An off-centre donor in a parabolic well and a perpendicular magnetic field

The confinement has ω_z = 0.5, and B = 1 lies along z. In effective atomic units and without spin, H = ½(p + A)² + 0.125(z − 1)² − 1/r, with A = (−½y, ½x, 0). Enclose E, the lowest level with L_z = m = 0, in the 3D continuum.

Bounds, including intermediate ones, are rounded outwards (lower ones down, upper ones up). Gaps and percentages come from the printed numbers.

In this sector H = H₀ − 1/r with H₀ = ½p² + 0.125ρ² + 0.125z² − 0.25z + 0.125, where ρ² = x² + y². Its transverse frequency is 0.5. Its spectrum in the sector starts at E₀ = 0.5 + 0.5·0.5 = 0.75.

Dropping the harmonic terms leaves the Coulomb level n = 1, so E ≥ −1/2. By the diamagnetic inequality, 0.4(p + A)² − 1/r ≥ −0.5/0.8. The rest of H is at least 0.2118, so E ≥ −0.4132. Giving 0.39p² to the attraction puts its level n = 1 at −0.5/0.78. Then H₀ − 0.39p² starts at 0.75·√0.22 ≥ 0.3517. Together, E ≥ −0.2894. From above, the trial function e^(−λr) with nℓ = 1s has ⟨H⟩ = 0.5λ² − λ + 0.125 + 0.375/λ², and λ = 1.3 gives E ≤ −0.1081.

To prove E ≥ ε, show that H − ε has no negative eigenvalue. For a share t of the kinetic energy, write H − ε = [t(p² + λ²)/2 − 1/r] + W. The bracket is diagonal in the Sturmians, which are Coulomb functions with the common exponent λ and ⟨1/r⟩ = 1. Its entries are tλn − 1, with n = radial nodes + ℓ + 1, so only the first few are negative. If W ≥ 0, then W ≥ WP(PWP)⁻¹PW for any projector P (Aronszajn), and with P on a few Sturmians that leaves a finite matrix. For one function φ, with w = ⟨s, Wφ⟩ on each Sturmian s, the determinant changes sign, so that one negative eigenvalue is lifted, if ⟨φ, Wφ⟩ + Σw²/(tλn − 1) < 0. Sturmians left out of a table have w = 0.

Take t = 0.584, λ = 1.5 and ε = −0.1757. Then H₀ − 0.292p² starts at 0.75·√0.416 ≥ 0.48373. That is at least ε + tλ²/2 = 0.4813, so W ≥ 0. For the single Sturmian φ with nℓ = 1s,
  Wφ = [0.624/r − 0.8243 + 0.125ρ² + 0.125z² − 0.25z]φ.
The table has each operator's element between s and φ at λ = 1. By scaling, w is their sum with the weights −0.8243/1.5 ≈ −0.54953, 0.125/1.5³ ≈ 0.037037, 0.125/1.5³ ≈ 0.037037 and −0.25/1.5² ≈ −0.11111, plus 0.624 for s = φ.
s (nℓ) | overlap | ρ² | z² | z | w | tλn − 1 | w²/(tλn − 1)
1s | 1 | 2 | 1 | 0 | 0.18558 | −0.124 | −0.27774
2s | −√2/2 | −3√2 | −3√2/2 | 0 | 0.15287 | 0.752 | 0.031076
2p | 0 | 0 | 0 | √2 | −0.15713 | 0.752 | 0.032832
3s | 0 | 2√3 | √3 | 0 | 0.19245 | 1.628 | 0.022750
3p | 0 | 0 | 0 | −√2/2 | 0.078567 | 1.628 | 0.0037916
3d | 0 | −√6 | √6 | 0 | 0 | 1.628 | 0
4s | 0 | −1 | −1/2 | 0 | −0.055556 | 2.504 | 0.00123
4d | 0 | 1 | −1 | 0 | 0 | 2.504 | 0
The last column and ⟨φ, Wφ⟩ = 0.18558 add up to −4.8e-4 < 0. That lifts the bracket's only negative entry, so E ≥ −0.1757.

A mixture φ = Σ c·s does better, at t = 0.38, λ = 2 and ε = −0.171. Then H₀ − 0.19p² starts at 0.75·√0.62 ≥ 0.59055. That covers ε + tλ²/2 = 0.589. With ⟨X⟩ for ⟨s, Xφ⟩ at λ = 2,
  w = ⟨s, Wφ⟩ = 1.24·n·c − 1.704⟨1⟩ + 0.125⟨ρ²⟩ + 0.125⟨z²⟩ − 0.25⟨z⟩.
s (nℓ) | c | ⟨1⟩ | ⟨ρ²⟩ | ⟨z²⟩ | ⟨z⟩ | w | tλn − 1 | w²/(tλn − 1)
1s | 20 | 11.7678 | 7.65165 | 3.82583 | 0.353553 | 6.0940 | −0.24 | −154.74
2s | −5 | −12.0711 | −19.3566 | −9.67830 | −0.750000 | 4.7273 | 0.52 | 42.976
2p | 1 | 1.0000 | 0.75000 | 1.1250 | 10.821 | −1.6949 | 0.52 | 5.5244
3s | 0 | 3.0619 | 20.908 | 10.454 | 0.61237 | −1.4503 | 1.28 | 1.6433
3p | 0 | −0.50000 | −1.1250 | −1.6875 | −8.5355 | 2.6343 | 1.28 | 5.4215
3d | 0 | 0 | −11.536 | 11.536 | 0.86603 | −0.21651 | 1.28 | 0.0366
4s | 0 | 0 | −10.455 | −5.2275 | −0.17678 | −1.9161 | 2.04 | 1.7997
4p | 0 | 0 | 0.71151 | 1.0673 | 1.9764 | −0.27175 | 2.04 | 0.0362
4d | 0 | 0 | 7.8033 | −7.8033 | −0.35355 | 0.088388 | 2.04 | 0.00383
5s | 0 | 0 | 1.9764 | 0.98821 | 0 | 0.37058 | 2.8 | 0.0490
5p | 0 | 0 | −0.167705 | −0.251558 | 0 | −0.052408 | 2.8 | 9.81e-4
Here Σ cw = 96.55 and the last column sums to −97.25. Their total is negative, so E ≥ −0.171.

Now P takes all Sturmians with n ≤ N. The upper bound is Rayleigh–Ritz's in the same shells, with its own λ, and both are checked in interval arithmetic.
N | functions | λ | t | lower | upper | gap/binding | seconds, given λ
1 | 1 | 1.5 | 0.584 | −0.1754 | −0.108 | 0.074 | 0.01
2 | 3 | 2 | 0.38 | −0.1697 | −0.152 | 0.019 | 0.01
3 | 6 | 2.4 | 0.279 | −0.1678 | −0.1635 | 0.0047 | 0.01
5 | 15 | 2.4 | 0.2789 | −0.166502 | −0.166355 | 1.6e-4 | 0.02
7 | 28 | 2.4 | 0.2789 | −0.1664504 | −0.1664422 | 8.9e-6 | 0.03
10 | 55 | 3 | 0.1872 | −0.16644631 | −0.16644616 | 1.6e-7 | 0.04
The binding energy obeys 0.91644616 ≤ E₀ − E ≤ 0.91644631, and relative gaps use its lower end. The earlier lower bounds fall short of the best upper one by 36% (free atom), 27% (diamagnetic inequality), 13% (shared kinetic energy), 1.0% (one-function projection) and 0.50% (mixture). For a host like CdTe (mass 0.1, permittivity 10) the energy unit is 27.2 meV, so this level lies about 24.9 meV below E₀ at 23.5 T.

Perturbation theory from −1/2 adds 0.5 at first order, and −129/256 (ℓ = 0) and −9/64 (ℓ = 1) at second order. Its total, −0.645, is below the best lower bound by 52% of the binding energy.

Keeping only the lowest angular momenta, at N = 5 and the same λ, with t searched afresh:
max ℓ | its weight in ψ at N = 10 (uncertified) | lower | upper
0 | 0.9619 | −0.1761 | −0.131
1 | 0.0371 | −0.16657 | −0.1649
2 | 9.5e-4 | −0.166517 | −0.16631
3 | 2.0e-5 | −0.166503 | −0.166354

The best Ritz function's moments (uncertified), with the first trial's in brackets, are ⟨1/r⟩ ≈ 1.22 (1.30), ⟨ρ²⟩ ≈ 1.06 (1.18), ⟨z²⟩ ≈ 0.651 (0.592) and ⟨z⟩ ≈ 0.289 (0).

Other levels, bounded the same way:
sector | level | lower | upper | level − E ≥ | ≤
m = −1 | 1 | 0.22259 | 0.22260 | 0.38903 | 0.38905
m = −2 | 1 | 0.33509 | 0.33510 | 0.50153 | 0.50155
m = −3 | 1 | 0.39492 | 0.39493 | 0.56136 | 0.56138

Varying a factor on the confining frequencies:
factor | E₀ | binding at least | at most
0.3 | 0.575 | 0.88733 | 0.88735
0.7 | 0.675 | 0.91601 | 0.91603
1 | 0.75 | 0.91644 | 0.91645
1.4 | 0.85 | 0.90252 | 0.90255
So the binding energy isn't monotonic in it.